Bounds on the magnetization curve of the spin-1/2 Heisenberg antiferromagnet on the staggered dimer square lattice, J = (1, 1/3, 1/2)

Spins 1/2 sit on the infinite staggered dimer square lattice. Its 2D cell has two sites (A1, A2), and A2(−1,1) is A2 shifted by (−1,1) cells. Each cell's four bonds form three symmetry classes:
class 1, J₁ = 1: A1–A2 (making dimers)
class 2, J₂ = 1/3: A1–A2(−1,1) (making dimers)
class 3, J₃ = 1/2: A1–A2(−1,0), A1–A2(0,1) (making chains)
H = Σ J Sᵢ·Sⱼ − h Σ Sᶻᵢ counts each bond once, with ħ = 1. Bound the ground-state energy per site e at every h ≥ 0, and the field h* at which all spins become polarized.

Decimal bounds and ranges are rounded outwards (lower ends down, upper ends up). Gaps come from the rounded bounds.

Let c₁, c₂, c₃ be the mean of ⟨S·S⟩ over each class, and m that of ⟨Sᶻ⟩. Then e = (1/2)c₁ + (1/6)c₂ + (1/2)c₃ − hm. A piece with total spin T has Tᶻ ≤ T, so any rising line under its levels, plotted against T, is an operator inequality in Tᶻ. Averaged over the piece's symmetry copies, it holds for these means in any state. S₁, S₂, … are a piece's spins as listed, and a sum of spins shares its letter with its quantum number.

The bond A1–A2 has levels −3/4, 1/4 at T = 0, 1, so c₁ ≥ max[−3/4, 2m − 3/4].
The bond A1–A2(−1,1) likewise gives c₂ ≥ max[−3/4, 2m − 3/4].
The bond A1–A2(−1,0) likewise gives c₃ ≥ max[−3/4, 2m − 3/4].
(a) On the four-arm star {A1, A2, A2(−1,0), A2(0,1), A2(−1,1)}, K = S₂+S₃+S₄+S₅ and T = S₁+K give S₁·K = (1/2)T(T+1) − (1/2)K(K+1) − 3/8. Its lowest level for each T is −1, −3/2, 1 at T = 1/2, 3/2, 5/2, and Tᶻ averages to 5m. So
  c₁ + c₂ + 2c₃ ≥ max[−3/2, (25/2)m − 21/4].
(b) On the three-arm star {A1, A2, A2(−1,0), A2(0,1)}, K = S₂+S₃+S₄ and T = S₁+K give S₁·K = (1/2)T(T+1) − (1/2)K(K+1) − 3/8. Its lowest level for each T is −3/4, −5/4, 3/4 at T = 0, 1, 2, and Tᶻ averages to 4m. So
  c₁ + 2c₃ ≥ max[−5/4, 8m − 13/4].
(c) On the square {A1, A1(1,0), A2, A2(0,1)} (opposite corners first), K = S₁+S₂, L = S₃+S₄ and T = K+L give K·L = (1/2)T(T+1) − (1/2)L(L+1) − (1/2)K(K+1). Its lowest level for each T is −2, −1, 1 at T = 0, 1, 2, and Tᶻ averages to 4m. So
  c₁ + c₂ + 2c₃ ≥ max[−2, 4m − 2, 8m − 3].

Minimizing e under these, with c₁ ≤ 1/4, c₂ ≤ 1/4, c₃ ≤ 1/4 and |m| ≤ 1/2, gives a broken line:
h | optimal c₁, c₂, c₃ | optimal m | e ≥
0 to 1/2 | −3/4, −1/4, −1/4 | 0 | −13/24
1/2 to 7/6 | −1/2, −1/4, −3/8 | 1/8 | −23/48 − (1/8)h
7/6 to 5/3 | −5/12, −1/12, −5/12 | 1/6 | −31/72 − (1/6)h
5/3 to 7/3 | −1/4, −1/4, −1/4 | 1/4 | −7/24 − (1/4)h
above 7/3 | 1/4, 1/4, 1/4 | 1/2 | 7/24 − (1/2)h
As e is concave in h, and its slope is at least −1/2, only the corners need proof, each by a positive combination of the inequalities:
  h = 0: e = (1/4)c₁ + (1/6)(c₁ + c₂ + 2c₃) + (1/12)(c₁ + 2c₃) ≥ −3/16 − 1/4 − 5/48 = −13/24
  h = 1/2: e = (1/4)(c₁ − 2m) + (1/6)(c₁ + c₂ + 2c₃) + (1/12)(c₁ + 2c₃) ≥ −3/16 − 1/4 − 5/48 = −13/24
  h = 7/6: e = (1/4)(c₁ − 2m) + (1/12)(c₁ + 2c₃) + (1/6)(c₁ + c₂ + 2c₃ − 4m) ≥ −3/16 − 5/48 − 1/3 = −5/8
  h = 5/3: e = (1/3)(c₁ − 2m) + (1/6)(c₃ − 2m) + (1/6)(c₁ + c₂ + 2c₃ − 4m) ≥ −1/4 − 1/8 − 1/3 = −17/24
  h = 7/3: e = (1/2)(c₁ − 2m) + (1/6)(c₂ − 2m) + (1/2)(c₃ − 2m) ≥ −3/8 − 1/8 − 3/8 = −7/8

Trial states give upper bounds. In the cone state the spins have azimuth 0° at A1, 180° at A2 in every cell, and one polar angle θ. So e ≤ −(7/24) sin²θ + (7/24) cos²θ − (1/2)h cos θ, which is least at cos θ = (3/7)h, up to 1.
State 1 has each class-1 bond at its lowest level with T = Tᶻ = 0: c₁ = −3/4, c₂ = 0, c₃ = 0 and m = 0, so e ≤ −3/8.
State 2 has all spins up: c₁ = 1/4, c₂ = 1/4, c₃ = 1/4 and m = 1/2, so e ≤ 7/24 − (1/2)h.

The pieces are added one at a time below. Gaps are relative to 0.375, the size of the trial energy at h = 0. The last column is what the inequalities allow once e is at most the trial energy, before that is rounded.
h | e ≥ from bonds | with (a) | with (b) | with (c) | e ≤ | gap | m over its saturated value
0 | −0.875 | −0.584 | −0.542 | −0.542 | −0.375 (state 1) | 45% | ≤ 0.40
0.5 | −0.875 | −0.584 | −0.542 | −0.542 | −0.375 (state 1) | 45% | ≤ 0.55
1 | −0.875 | −0.625 | −0.625 | −0.605 | −0.398 (cone) | 55% | ≤ 0.72
1.5 | −0.875 | −0.719 | −0.719 | −0.681 | −0.532 (cone) | 40% | ≤ 0.83
2 | −0.875 | −0.813 | −0.813 | −0.792 | −0.720 (cone) | 19% | 0.23 to 0.93

Above h = 7/3 the lower bound equals the polarized state's energy, so h* ≤ 7/3 < 2.334. The cone is lower than that state up to h = 7/3. So h* = 7/3 exactly.